The lowest ³P° level of He, with all forces screened at κ = 0.15

Two electrons move in continuous space around a fixed nucleus of charge 2. In atomic units,
H = p₁²/2 + p₂²/2 − 2exp(−0.15r₁)/r₁ − 2exp(−0.15r₂)/r₂ + exp(−0.15r₁₂)/r₁₂.
The ³P° sector has L = 1, odd parity and antisymmetry in the positions of 1 and 2. Its continuum starts at E∞, the screened 1s energy of He⁺. Enclose its lowest level E₁, relative to the binding energy B₁ = E∞ − E₁, taking the bound on E₂ from a homotopy.

Bounds and the final range are rounded outwards (lower ends down, upper ends up), but Ritz values along the path to the nearest. Gaps, shortfalls and margins come from the printed numbers, unless stated otherwise.

The start. Dropping exp(−0.15r₁₂)/r₁₂ leaves H(0), two electrons in −2exp(−0.15r)/r. Counting nodes in interval arithmetic gives −1.7161077 ≤ E∞ ≤ −1.7161076. Every other orbital lies above −0.26, and twice that exceeds E∞, so below E∞ one electron stays in 1s. Screening raises a level by between 0 and 0.3:
orbital | Coulomb | screened ≥ | Coulomb + 0.3
2p | −0.50000 | −0.24994 | −0.20000
3p | −0.22222 | −0.03172 | 0.07778
There is no 4p level below −0.0009.
Adding E∞, the lowest ³P° levels of H(0) are at least −1.96605 (1s2p), −1.74783 (1s3p) and −1.71701 (all the rest).

The homotopy. H(t) = H(0) + t exp(−0.15r₁₂)/r₁₂ increases with t, so a lower bound on a level holds for all later t. Each step picks a t at which level j is still under the known bound ρ on level j + 1, and bounds level j by Temple's inequality, Eⱼ ≥ ⟨H⟩ − σ²/(ρ − ⟨H⟩), for a function of 120 terms with variance σ². It starts from H(0)'s level 3, and rounds each bound down:
t | known | ⟨H(t)⟩ | σ² | new
0.61 | E₃ ≥ −1.71701 | −1.717756 | 6.16e-7 | E₂ ≥ −1.71859
So the index falls from 3 to 2.

The lowest Ritz values along the path, in the homotopy's space of 120 terms, with – for those above E∞:
t | E₁ | E₂
0 | −1.96604 | −1.74782
0.25 | −1.89319 | −1.73170
0.5 | −1.83053 | −1.72079
0.75 | −1.77943 | –
1 | −1.74171 | –

Temple and Lehmann. Take the bound on E₂ as ρ = −1.71859. No level lies between E₁ and ρ, so (H − E₁)(H + 1.71859) ≥ 0. Any ψ with ⟨H⟩ < −1.71859 and variance σ² then gives E₁ ≥ ⟨H⟩ − σ²/(−1.71859 − ⟨H⟩). Temple's bound uses the lowest Rayleigh–Ritz function, and Lehmann's the function that maximizes the right-hand side, among
ψ = [w₂P(Ω) + w₁P(Ω − 2)] exp(−2r₁ − 0.65r₂) + w₂P(Ω − 2) exp(−3r₁ − 3r₂) − (1 ↔ 2),
where wⱼ = xⱼ + iyⱼ, and each P(n) is any polynomial of degree n in r₁, r₂, r₁₂ (absent for n < 0). The table gives the Ritz upper bound, that function's variance, the two lower bounds, and the gap from Lehmann to Ritz.
Ω | terms | Ritz | σ² | Temple | Lehmann | gap/B₁ | seconds
0 | 1 | −1.7263 | 0.0112 | −3.2 | −3.2 | 58 | 0.01
1 | 4 | −1.7371 | 0.00391 | −1.95 | −1.94 | 7.9 | 0.02
2 | 12 | −1.7410 | 7.23e-4 | −1.774 | −1.763 | 0.86 | 0.06
3 | 28 | −1.7415 | 3.15e-4 | −1.756 | −1.7465 | 0.20 | 0.1
4 | 55 | −1.74168 | 6.10e-5 | −1.7444 | −1.74244 | 0.030 | 0.2
5 | 96 | −1.741703 | 1.21e-5 | −1.74223 | −1.741800 | 0.0038 | 0.6
6 | 154 | −1.741706 | 2.52e-6 | −1.74182 | −1.741718 | 4.7e-4 | 2
Interval arithmetic certifies −1.741718 ≤ E₁ ≤ −1.741706, and the upper bound gives the scale B₁ ≈ 0.02560.

A certificate of 8 terms:
ψ = (1 + 0.16r₁₂ − 0.033r₁r₂ + 0.034r₁r₁₂ − 0.026r₁₂² + 0.0071r₂³ + 0.0013r₁₂³) w₂ exp(−2r₁ − 0.65r₂) + (−0.047) w₁ exp(−2r₁ − 0.65r₂) − (1 ↔ 2)
has ⟨H⟩ ≈ −1.7408 and σ² ≈ 4.05e-4. Subtracting 4.05e-4/0.02221 gives E₁ ≥ −1.760, which is 0.71 B₁ short of the upper bound. Refitting without each term in turn, with unrounded coefficients, multiplies the shortfall by 19, 3.0, 1.6, 1.7, 1.9, 9.8, 1.4, 1.4.

Uncertified moments of three trial functions for E₁, where a cusp is the mean logarithmic slope of ψ at contact:
function | Ritz, Ω = 2 | Lehmann, Ω = 2 | Ritz, Ω = 6
⟨r₁⟩ = ⟨r₂⟩ | 3.068 | 3.112 | 3.251
⟨r₁₂⟩ | 5.465 | 5.550 | 5.828
⟨1/r₁₂⟩ | 0.2314 | 0.2248 | 0.2237
cusp in r₁ (Kato's value: −2) | −1.999 | −1.999 | −2.000

What the starting level buys:
start at t = 0 | steps in t | E₂ ≥ | margin over E₁'s upper bound, in B₁
E₂ ≥ −1.74783 | none | −1.74783 | too low
E₃ ≥ −1.71701 | 0.61 | −1.71859 | 0.90

What follows. One unit of energy is about 27.211 eV, and the approximate values come from the lower ends. The last 2 columns show how far each lower bound falls short of the best upper one, divided by that level's scale.
k | Bₖ | ≈ Bₖ in eV | H(0) | Lehmann
1 | 0.025598 to 0.025611 | 0.697 | 8.8 | 4.7e-4
Any second ³P° level is bound by at most 0.0025.